Cutting benzo[a]tetracene into fragments: lower bounds in the Hubbard model

The molecule is C₂₂H₁₄, with the SMILES c1ccc2cc3cc4c(ccc5ccccc54)cc3cc2c1. Its 22 carbons, numbered in that order, have one π orbital each, and the 26 bonds are 1–2–…–17, 18–19–20–21–22, 1–22, 4–21, 6–19, 8–17, 9–18 and 12–17. The Hamiltonian is H = −t Σ hᵢⱼ + U Σ nᵢ↑nᵢ↓, where hᵢⱼ = Σσ (c†ᵢσ cⱼσ + h.c.) hops along a bond. Here t = 1 and U = 8, so energies are in units of t.

We bound E₀, the lowest energy of this finite lattice model with 22 π electrons, using interacting pieces of at most six atoms.

Bounds are rounded outwards (lower ones down, upper ones up). Gaps and percentages come from the printed numbers.

From above, the best determinant found, which breaks spin symmetry with |n↑ − n↓| up to 0.94, gives −6.357 and a matrix-product state of bond dimension 300 gives E₀ ≤ −8.161, with a hopping energy of −15.6. For a lower bound, put xᵢ = nᵢ − 1 and qᵢ = xᵢ²/2. Since Σxᵢ = 0, the on-site terms equal 8Σqᵢ. If H is cut into pieces, E₀ is at least the sum of their lowest eigenvalues, each taken over all electron numbers N and spins S (Anderson's bound).

Start with the hexagons. Each term is shared equally among those of the five pieces that contain it. Like pieces share a row.

piece | how many | N, S | energy ≥
−(h₁₂ + h₁,₂₂ + h₂₃ + h₃₄ + h₂₁,₂₂) − (1/2)h₄,₂₁ + 8(q₁ + q₂ + q₃ + q₂₂) + 4(q₄ + q₂₁) | 2 | 6, 0 | −2.133
−(h₄₅ + h₅₆ + h₁₉,₂₀ + h₂₀,₂₁) − (1/2)(h₄,₂₁ + h₆,₁₉) + 4(q₄ + q₆ + q₁₉ + q₂₁) + 8(q₅ + q₂₀) | 2 | 6, 0 | −2.149
−(1/2)(h₈₉ + h₁₂,₁₇) − (h₈,₁₇ + h₉,₁₀ + h₁₀,₁₁ + h₁₁,₁₂) + 4(q₈ + q₉ + q₁₂ + q₁₇) + 8(q₁₀ + q₁₁) | 1 | 6, 0 | −2.362

So E₀ ≥ −2×2.133 − 2×2.149 − 2.362 = −10.926. The pieces' ground states disagree: ⟨h₈₉⟩ is 0.34 in {8, 9, 10, 11, 12, 17} but 0.60 in {6, 7, 8, 9, 18, 19} (the trial state has 0.55), and ⟨q₁₇⟩ is 0.052 in {12, 13, 14, 15, 16, 17} but 0.081 in {8, 9, 10, 11, 12, 17} (the trial state has 0.049). Moving a little of a term to the piece where it contributes the higher energy raises the sum.

The next table tunes the shares, then adds a free-electron piece that spans the whole graph (its minimum is −Σ|one-electron levels|), and then lets overlapping pieces trade terms Sᵢ·Sⱼ, xᵢxⱼ and longer hops that cancel in the sum.

pieces | how many | atoms in each | equal | tuned | free piece | trades | gap/hopping energy | seconds
bonds | 26 | 2 | −24.27 | −24.12 | −21.52 | −21.52 | 86% | 4.4
stars (an atom and its neighbours) | 22 | 3–4 | −13.49 | −10.49 | −10.49 | −10.41 | 14% | 7.2
connected triples | 38 | 3 | −15.04 | −12.59 | −12.59 | −12.56 | 28% | 9.8
hexagons | 5 | 6 | −10.93 | −10.86 | −10.86 | −10.85 | 17% | 8.9
connected sets of four | 63 | 4 | −14.42 | −10.13 | −10.13 | −9.72 | 10% | 140
bonds with all their neighbours | 26 | 4–6 | −12.72 | −9.53 | −9.53 | −9.25 | 7.0% | 83

For the bonds with all their neighbours, the three steps remove 70%, 0% and 6% of the equal shares' gap. The stars end above the hexagons, although the latter have up to six atoms.

Here is a whole certificate on the hexagons, with the shares from the column “tuned” rounded. A piece's slack is its mean in the trial state less its bound.

piece | copies | N, S | energy ≥ | slack
−(h₁₂ + h₁,₂₂ + h₂₃ + h₃₄ + h₂₁,₂₂) − 0.6h₄,₂₁ + 8(q₁ + q₂ + q₃ + q₂₂) + 4.2(q₄ + q₂₁) | 1 | 6, 0 | −2.160 | 0.376
−(h₄₅ + h₅₆ + h₁₉,₂₀ + h₂₀,₂₁) − 0.4h₄,₂₁ − 0.5h₆,₁₉ + 3.8(q₄ + q₂₁) + 8(q₅ + q₂₀) + 4q₆ + 4.1q₁₉ | 1 | 6, 0 | −2.111 | 0.580
−(h₆₇ + h₇₈ + h₉,₁₈ + h₁₈,₁₉) − 0.5h₆,₁₉ − 0.3h₈₉ + 4q₆ + 8(q₇ + q₁₈) + 2.5q₈ + 3.6q₉ + 3.9q₁₉ | 1 | 6, 0 | −2.159 | 0.583
−0.7h₈₉ − (h₈,₁₇ + h₉,₁₀ + h₁₀,₁₁ + h₁₁,₁₂) − 0.6h₁₂,₁₇ + 5.5q₈ + 4.4q₉ + 8(q₁₀ + q₁₁) + 4.2q₁₂ + 5.2q₁₇ | 1 | 6, 0 | −2.260 | 0.833
−(h₁₂,₁₃ + h₁₃,₁₄ + h₁₄,₁₅ + h₁₅,₁₆ + h₁₆,₁₇) − 0.4h₁₂,₁₇ + 3.8q₁₂ + 8(q₁₃ + q₁₄ + q₁₅ + q₁₆) + 2.8q₁₇ | 1 | 6, 0 | −2.169 | 0.325

So E₀ ≥ −2.160 − 2.111 − 2.159 − 2.260 − 2.169 = −10.859. The slacks add up to 2.697, which is this certificate's gap up to rounding, and 31% of that lies in the piece on {8, 9, 10, 11, 12, 17}. The best entry in the table of all the cuts gives −9.25 ≤ E₀ ≤ −8.161.